The spinless Salpeter equation for two quarks of mass 5 GeV in a Cornell potential with a softened coupling

In the continuum in three dimensions (ħ = c = 1, r in GeV⁻¹), H = 2√(p² + 25) + V(r), with V = −0.6(1 − e^(−r))/r + 0.16r. Bound the lowest level E for ℓ = 0, 1 and 3. Gaps are relative to the kinetic energy, without the rest mass.

Bounds are rounded outwards (lower ones down, upper ones up). Gaps and other percentages come from the printed numbers.

Two local substitutes for the root give lower bounds. One is Herbst's inequality, which in the sector ℓ is |p| ≥ C/r with C = 2Γ(ℓ/2 + 1)²/Γ(ℓ/2 + ½)². It's applied after √(p² + 25) ≥ s|p| + 5√(1 − s²) for any s in [0, 1]. The other uses that the square root is operator monotone: for any φ(r), 25 + p² ≥ M = 25 + φ′ + (2ℓ + 2)φ/r − φ², so H ≥ V + 2√M if M ≥ 0. From above, the root lies below each tangent (25 + p² + μ²)/(2μ), which gives a Schrödinger operator, and Ritz's method can take it exactly in momentum space. All bounds are proved in interval arithmetic. Brackets show the gap to the best bound on the other side.

For ℓ = 0, where the kinetic energy is about 0.194 (uncertified):
- With C = 2/π and s = 0.17, V + 0.34C/r ≥ −0.0145, with its minimum at r ≈ 0.80, and the mass adds about 9.8544, so E ≥ 9.839 (123%).
- φ = 2.36r/(2 + r) gives M = 25 + 7.08/(2 + r) − 2.36r/(2 + r)² − 5.5696r²/(2 + r)² and E ≥ 10.0701 (3.5%), tightest at r ≈ 1.4.
- φ = 2.76r/(2 + r) − 0.216r e^(−0.5r) gives M = 25 + 8.28/(2 + r) − 0.648e^(−0.5r) + 0.108r e^(−0.5r) − 2.76r/(2 + r)² − 7.6176r²/(2 + r)² + 1.19232r²e^(−0.5r)/(2 + r) − 0.046656r²e^(−r) and E ≥ 10.0754 (0.79%), tightest at r ≈ 0 and 1.8.
- The best φ solves a Klein–Gordon problem: a validated node count shows 25 + p² ≥ max(10.076895 − V, 0)²/4, so E ≥ 10.076895 (0.021%).
- The nonrelativistic tangent μ = 5 adds 10 to the level of p²/5 + V, at most 0.0803319, so E ≤ 10.080332 (1.8%).
- The tangent μ = 5.097 adds about 10.0018460 to the level of p²/5.097 + V, at most 0.0766433, so E ≤ 10.078490 (0.82%).
- The radial function e^(−r) has ⟨V⟩ = −7/75 ≈ −0.0933333 and ⟨p²⟩ = 1, so Jensen's inequality would put its kinetic term below 10.1980391. Its momentum density, ∝ p²/(p² + 1)⁴, gives about 10.1932596, so E ≤ 10.099927 (12%).
- Polynomials of 4, 6 and 8 terms times e^(−2r) give E ≤ 10.0770781, 10.0769358 and 10.0769348 (1.9 s).
So 10.076895 ≤ E ≤ 10.0769348, a gap of 0.021%. The last Ritz step gained 2.5% of that.

For ℓ = 1, where the kinetic energy is about 0.256 (uncertified):
- With C = π/2 and s = 0.21, V + 0.42C/r ≥ 0.3686, with its minimum at r ≈ 1.6, and the mass adds about 9.7770, so E ≥ 10.145 (70%).
- φ = 2.2r/(2 + r) gives M = 25 + 11/(2 + r) − 2.2r/(2 + r)² − 4.84r²/(2 + r)² and E ≥ 10.310 (5.3%), tightest at r ≈ 2.1.
- φ = 2.73r/(2 + r) − 0.357r e^(−0.5r) gives M = 25 + 13.65/(2 + r) − 1.785e^(−0.5r) + 0.1785r e^(−0.5r) − 2.73r/(2 + r)² − 7.4529r²/(2 + r)² + 1.94922r²e^(−0.5r)/(2 + r) − 0.127449r²e^(−r) and E ≥ 10.32310 (0.22%), tightest at r ≈ 1.5 and 2.8.
- The best φ gives E ≥ 10.323625 (0.011%).
- The nonrelativistic tangent μ = 5 adds 10 to the level of p²/5 + V, at most 0.3284259, so E ≤ 10.328426 (1.9%).
- The tangent μ = 5.13 adds about 10.0032943 to the level of p²/5.13 + V, at most 0.3219446, so E ≤ 10.325239 (0.63%).
- The radial function r e^(−1.2r) has ⟨V⟩ = 78566/1252815 ≈ 0.0627116 and ⟨p²⟩ = 1.44, so Jensen's inequality would put its kinetic term below 10.2839682. Its momentum density, ∝ p⁴/(p² + 1.44)⁶, gives about 10.2796151, so E ≤ 10.342327 (7.3%).
- Polynomials of 4, 6 and 8 terms times r e^(−2.5r) give E ≤ 10.3241566, 10.3236590 and 10.3236540 (1.8 s).
So 10.323625 ≤ E ≤ 10.3236540, a gap of 0.011%. The last Ritz step gained 17% of that.

For ℓ = 3, where the kinetic energy is about 0.346 (uncertified):
- With C = 9π/8 and s = 0.25, V + 0.5C/r ≥ 0.8777, with its minimum at r ≈ 2.9, and the mass adds about 9.6825, so E ≥ 10.560 (37%).
- φ = 2.1r/(2 + r) gives M = 25 + 18.9/(2 + r) − 2.1r/(2 + r)² − 4.41r²/(2 + r)² and E ≥ 10.669 (5.5%), tightest at r ≈ 3.2.
- φ = 1.18r/(2 + r) + 1.868r/√(100 + r²) gives M = 25 + 10.62/(2 + r) + 16.812/√(100 + r²) − 1.18r/(2 + r)² − 1.3924r²/(2 + r)² − 4.40848r²/((2 + r)√(100 + r²)) − 3.489424r²/(100 + r²) − 1.868r²/(100 + r²)^(3/2) and E ≥ 10.68752 (0.17%), tightest at r ≈ 3.6.
- The best φ gives E ≥ 10.688102 (0.0058%).
- The nonrelativistic tangent μ = 5 adds 10 to the level of p²/5 + V, at most 0.6954987, so E ≤ 10.695499 (2.1%).
- The tangent μ = 5.17 adds about 10.0055899 to the level of p²/5.17 + V, at most 0.6840865, so E ≤ 10.689677 (0.46%).
- The radial function r³ e^(−1.3r) has ⟨V⟩ ≈ 0.3732806 and ⟨p²⟩ = 1.69, so Jensen's inequality would put its kinetic term below 10.3324731. Its momentum density, ∝ p⁸/(p² + 1.69)¹⁰, gives about 10.3296947, so E ≤ 10.702976 (4.3%).
- Polynomials of 4, 6 and 8 terms times r³ e^(−2r) give E ≤ 10.6885006, 10.6881305 and 10.6881221 (1.6 s).
So 10.688102 ≤ E ≤ 10.6881221, a gap of 0.0058%. The last Ritz step gained 42% of that.

The step from ℓ = 0 to ℓ = 1 is therefore between 0.246690 and 0.246759 GeV.